Overlapping pair projectors on a hexagon

Each site has d states, and Pᵢⱼ projects two sites on the pair state (i,j) = Σₖ|kk⟩/√d. Enclose the lowest eigenvalue E₀ of
  (a) H = −3P₁₂ − 2P₁₆ − 3P₂₃ − 3P₃₄ − 3P₄₅ − 3P₅₆, with d = 5
  (b) H = −4P₁₂ − P₁₆ − 4P₂₃ − P₃₄ − 4P₄₅ − 4P₅₆, with d = 3
  (c) H = −2P₁₂ − 4P₁₆ − 4P₂₃ − 4P₃₄ − 3P₄₅ − 4P₅₆, with d = 4

Bounds, including intermediate ones, are rounded outwards (lower ones down, upper ones up). Percentages come from the rounded numbers as printed.

(a) Giving each term its own lowest eigenvalue, E₀ ≥ −17. Two projectors that share a site obey PP′P = P/d², so their ranges overlap by 1/d. Divide each bond's coupling into weights w for its two ends. Around one site, Σ wP is then at most the top eigenvalue of the Gram matrix with diagonal w and other entries √(ww′)/d. That matrix is diagonal plus rank one, so a number λ, no less than any w, is at least that eigenvalue if Σ w/(dλ − (d − 1)w) ≤ 1. Split −H into the left sides of
  P₁₂ + P₁₆ ≤ 1.2, as 1/2 + 1/2 = 1
  2P₁₂ + (3/2)P₂₃ ≤ 2.18, as 2/2.9 + 1.5/4.9 ≤ 0.9958
  (3/2)P₂₃ + (3/2)P₃₄ ≤ 1.8, as 1.5/3 + 1.5/3 = 1
  (3/2)P₃₄ + (3/2)P₄₅ ≤ 1.8, as 1.5/3 + 1.5/3 = 1
  (3/2)P₄₅ + 2P₅₆ ≤ 2.18, as 1.5/4.9 + 2/2.9 ≤ 0.9958
  P₁₆ + P₅₆ ≤ 1.2, as 1/2 + 1/2 = 1
So E₀ ≥ −10.36.

For an upper bound, take 5a + b + c with a = (1,2)(3,4)(5,6), b = (1,2)(3,6)(4,5), c = (1,4)(2,3)(5,6). Two such products, drawn together, form loops, and overlap by d^(loops − pairs). Pᵢⱼ multiplies that by 1 if i and j are an odd number of steps apart on a loop, by 1/d if an even number, and by 1/d² if on different loops. So
  ⟨a|H|a⟩ = −(9 + 8/25) = −233/25
  ⟨a|b⟩ = 1/5, ⟨a|H|b⟩ = −(1/5)(12 + 5/25) = −61/25
  ⟨a|c⟩ = 1/5, ⟨a|H|c⟩ = −(1/5)(12 + 5/25) = −61/25
  ⟨b|H|b⟩ = −(6 + 11/25) = −161/25
  ⟨b|c⟩ = 1/25, ⟨b|H|c⟩ = −(1/25)(17) = −17/25
  ⟨c|H|c⟩ = −(6 + 11/25) = −161/25
and ⟨H⟩ = [25·(−233/25) + 10·(−61/25) + 10·(−61/25) − 161/25 + 2·(−17/25) − 161/25]/[25 + 10·(1/5) + 10·(1/5) + 1 + 2·(1/25) + 1] = −2467/259 ≤ −9.5250.

Hence −10.36 ≤ E₀ ≤ −9.5250, a gap of 9.4% of the trial energy's depth below the spectrum's mean (at −17/25).

(b) Term by term, E₀ ≥ −18. Split −H into the left sides of
  (1/2)P₁₂ + (1/2)P₁₆ ≤ 2/3, as 0.5/1 + 0.5/1 = 1
  (7/2)P₁₂ + (7/2)P₂₃ ≤ 14/3, as 3.5/7 + 3.5/7 = 1
  (1/2)P₂₃ + (1/2)P₃₄ ≤ 2/3, as 0.5/1 + 0.5/1 = 1
  (1/2)P₃₄ + (1/2)P₄₅ ≤ 2/3, as 0.5/1 + 0.5/1 = 1
  (7/2)P₄₅ + (7/2)P₅₆ ≤ 14/3, as 3.5/7 + 3.5/7 = 1
  (1/2)P₁₆ + (1/2)P₅₆ ≤ 2/3, as 0.5/1 + 0.5/1 = 1
So E₀ ≥ −12.

For an upper bound, take 2a + 2b + c with a = (1,2)(3,4)(5,6), b = (1,6)(2,3)(4,5), c = (1,2)(3,6)(4,5). So
  ⟨a|H|a⟩ = −(9 + 9/9) = −10
  ⟨a|b⟩ = 1/9, ⟨a|H|b⟩ = −(1/9)(18) = −2
  ⟨a|c⟩ = 1/3, ⟨a|H|c⟩ = −(1/3)(13 + 5/9) = −122/27
  ⟨b|H|b⟩ = −(9 + 9/9) = −10
  ⟨b|c⟩ = 1/3, ⟨b|H|c⟩ = −(1/3)(13 + 5/9) = −122/27
  ⟨c|H|c⟩ = −(8 + 10/9) = −82/9
and ⟨H⟩ = [4·(−10) + 8·(−2) + 4·(−122/27) + 4·(−10) + 4·(−122/27) − 82/9]/[4 + 8·(1/9) + 4·(1/3) + 4 + 4·(1/3) + 1] = −3814/339 ≤ −11.2507.

Hence −12 ≤ E₀ ≤ −11.2507, a gap of 8.1% of the trial energy's depth below the spectrum's mean (at −2). Numerically (uncertified) E₀ ≈ −11.6320, so the upper bound has 51% of the slack.

(c) Term by term, E₀ ≥ −21. Split −H into the left sides of
  P₁₂ + P₁₆ ≤ 1.25, as 1/2 + 1/2 = 1
  P₁₂ + P₂₃ ≤ 1.25, as 1/2 + 1/2 = 1
  3P₂₃ + (5/2)P₃₄ ≤ 3.48, as 3/4.92 + 2.5/6.42 ≤ 0.9992
  (3/2)P₃₄ + (3/2)P₄₅ ≤ 1.875, as 1.5/3 + 1.5/3 = 1
  (3/2)P₄₅ + (3/2)P₅₆ ≤ 1.875, as 1.5/3 + 1.5/3 = 1
  3P₁₆ + (5/2)P₅₆ ≤ 3.48, as 3/4.92 + 2.5/6.42 ≤ 0.9992
So E₀ ≥ −13.21.

For an upper bound, take 4a + 2b + c with a = (1,6)(2,3)(4,5), b = (1,2)(3,4)(5,6), c = (1,4)(2,3)(5,6). So
  ⟨a|H|a⟩ = −(11 + 10/16) = −93/8
  ⟨a|b⟩ = 1/16, ⟨a|H|b⟩ = −(1/16)(21) = −21/16
  ⟨a|c⟩ = 1/4, ⟨a|H|c⟩ = −(1/4)(15 + 6/16) = −123/32
  ⟨b|H|b⟩ = −(10 + 11/16) = −171/16
  ⟨b|c⟩ = 1/4, ⟨b|H|c⟩ = −(1/4)(14 + 7/16) = −231/64
  ⟨c|H|c⟩ = −(8 + 13/16) = −141/16
and ⟨H⟩ = [16·(−93/8) + 16·(−21/16) + 8·(−123/32) + 4·(−171/16) + 4·(−231/64) − 141/16]/[16 + 16·(1/16) + 8·(1/4) + 4 + 4·(1/4) + 1] = −12.15.

Hence −13.21 ≤ E₀ ≤ −12.15, a gap of 9.8% of the trial energy's depth below the spectrum's mean (at −21/16). Numerically E₀ ≈ −12.4377, so the lower bound has 73% of the slack.